Stretching zero-point energy of 2-methyl-1,2,3-triazole

Consider the 5 bonds to hydrogen of 2-methyl-1,2,3-triazole (SMILES Cn1nccn1), leaving out all other motion: 1 is C–H (1.102 Å, a = 1.95 Å⁻¹); 2 and 3 are C–H (1.097 Å, a = 1.92 Å⁻¹); 4 and 5 are C–H (1.088 Å, a = 1.89 Å⁻¹). With Δrᵢ a bond's extension and aᵢ its Morse parameter, let xᵢ = aᵢΔrᵢ ∈ ℝ, pᵢ = −i∂/∂xᵢ and yᵢ = 1 − exp(−xᵢ). Wilson's kinetic matrix and B3LYP/def2-SVP force constants, rounded and without couplings under 0.4%, give symmetric matrices g and f. In cm⁻¹, H = p·gp + y·fy, with

p·gp = 68.9p₁² + 66.8(p₂² + p₃²) + 64.8(p₄² + p₅²) − 3.5(p₁p₂ + p₁p₃) − 3.6p₂p₃,
y·fy = 34800y₁² + 37400(y₂² + y₃²) + 41100(y₄² + y₅²) + 340(y₁y₂ + y₁y₃).

Bound its lowest eigenvalue E. All claims are about this model, not about experiment.

Bounds, including any figure marked "at least", are rounded outwards (lower ones down, upper ones up); within lower bounds, ε and d·η/2 are rounded up, and the bonds' energies down, while the full N is shrunk slightly. The percentages below come from the printed numbers.

Uncoupled, each bond would be a Morse oscillator with energy √(gᵢᵢfᵢᵢ) − gᵢᵢ/4, in all 1531.2323 + 2·1563.9075 + 2·1615.7559 = 7890.5591. Since |2gᵢⱼpᵢpⱼ| ≤ ε(gᵢᵢpᵢ² + gⱼⱼpⱼ²) for ε = |gᵢⱼ|/√(gᵢᵢgⱼⱼ), and likewise for f, paying for the cross terms leaves the shares (0.948, 0.947, 0.947, 1, 1) of the gᵢᵢ and (0.99, 0.995, 0.995, 1, 1) of the fᵢᵢ. So E ≥ 1483.77 + 2·1518.48 + 2·1615.75 = 7752.23, and with one quantum in bond 1 the next level is at least 10621.8.

Completing a square with any vector field F(x) gives p·gp ≥ div F − F·g⁻¹F. Take F = N(y − η) for a matrix N with diagonal d, so that div F = Σdᵢ(1 − yᵢ), and put η = f⁻¹d/2. What remains is a quadratic form, and

E ≥ tr N − d·η/2 whenever f − Nᵀg⁻¹N ⪰ 0.

For N = diag(1514.8, 1542.1, 1542.1, 1631.9, 1631.9) that matrix has the pivots 1450, 1370, 1.97, 2.81, 2.81, and E ≥ 7862.8 − 80.38. The choice N = √(gf) makes the matrix vanish. Its trace is half the sum of the harmonic frequencies 3058.6, 3155.2, 3203.5, 3263.9, 3263.9, which before their rounding is at least 7972.5568. It has d = (1548.09, 1580.28, 1580.28, 1631.96, 1631.96) and η = (0.0220, 0.0210, 0.0210, 0.0199, 0.0199), whose unrounded values give d·η/2 ≤ 82.6856. A rounded version that passes the test exactly is N = [1548.08, −17.3, −17.3, 0, 0; −16.04, 1580.27, −21.48, 0, 0; −16.04, −21.48, 1580.27, 0, 0; 0, 0, 0, 1631.95, 0; 0, 0, 0, 0, 1631.95], which gives 7889.835.

From above, take the product of exp(−bᵢ(1 − mᵢ)xᵢ + bᵢyᵢ), with b = (22.47, 23.66, 23.66, 25.18, 25.18) and means ⟨y⟩ = m = (0.022, 0.021, 0.021, 0.0199, 0.0199). Its energy is 3903.55 (kinetic) + 3904.63 (variances) + 82.70 (m·fm). Ritz's method multiplies it by polynomials in y. Each distance below is to the best opposite bound, 7889.878654 or 7889.878656, relative to the anharmonic correction 82.6856.

method | bound | distance | time
N diagonal | ≥ 7782.42 | 130% | 30 ms
N on bonds that meet (11 entries) | ≥ 7889.8712 | 0.0090% | 40 ms
N full (25 entries) | ≥ 7889.8712 | 0.0090% | 7 ms
degree 0 (1 function) | ≤ 7890.88 | 1.2% | 40 ms
degree 2 (21 functions) | ≤ 7889.894 | 0.019% | 40 ms
degree 4 (126 functions) | ≤ 7889.878680 | 3.1×10⁻⁵% | 60 ms
degree 6 (462 functions) | ≤ 7889.878656 | 2.4×10⁻⁶% | 40 ms

Temple's inequality, with the variance 0.001469 at degree 6 and the next level's bound 10621.8, gives E ≥ 7889.878654. That beats the full N. So 7889.878654 ≤ E ≤ 7889.878656 for 2-methyl-1,2,3-triazole, and the uncoupled value is too high by at least 0.68.

Forcing some entries of N to zero, and maximizing its trace again, shows what the 5 kinds of pair with the largest |NᵢⱼNⱼᵢ| are worth; the loss is the fall in the lower bound. Couplings are relative to the geometric mean of the diagonal, and the correlation of the y's is the Ritz state's.

pairs | bonds | in g | in f | correlation | loss
(2,3) | C–H, C–H | −0.027 | 0 | −0.013 | 42
(1,2) (1,3) | C–H, C–H | −0.026 | 0.005 | −0.015 | 46
(1,4) (1,5) | C–H, C–H | 0 | 0 | 0.000 | <0.3
(2,4) (3,5) | C–H, C–H | 0 | 0 | 0.000 | <0.3
(2,5) (3,4) | C–H, C–H | 0 | 0 | 0.000 | <0.3

For other masses, recalculate the full N, and the Ritz value at degree 6 with b and m adapted to the new g. A deuteron on bond 1 makes g₁₁ = 37.12 and 7485.5108 ≤ E ≤ 7485.5195. A deuteron on bond 2 makes g₂₂ = 35.99 and 7476.7769 ≤ E ≤ 7476.7858. A deuteron on bond 4 makes g₄₄ = 34.95 and 7463.8956 ≤ E ≤ 7463.9032. In this model deuterium therefore prefers bond 4 (C–H), by at least 12 cm⁻¹.

Gaps and ratios use the printed bounds unless stated. Intermediate decimals and uncertified values are each rounded from full precision. The final lower bound is from Temple's inequality. The rounded N that is printed proves less.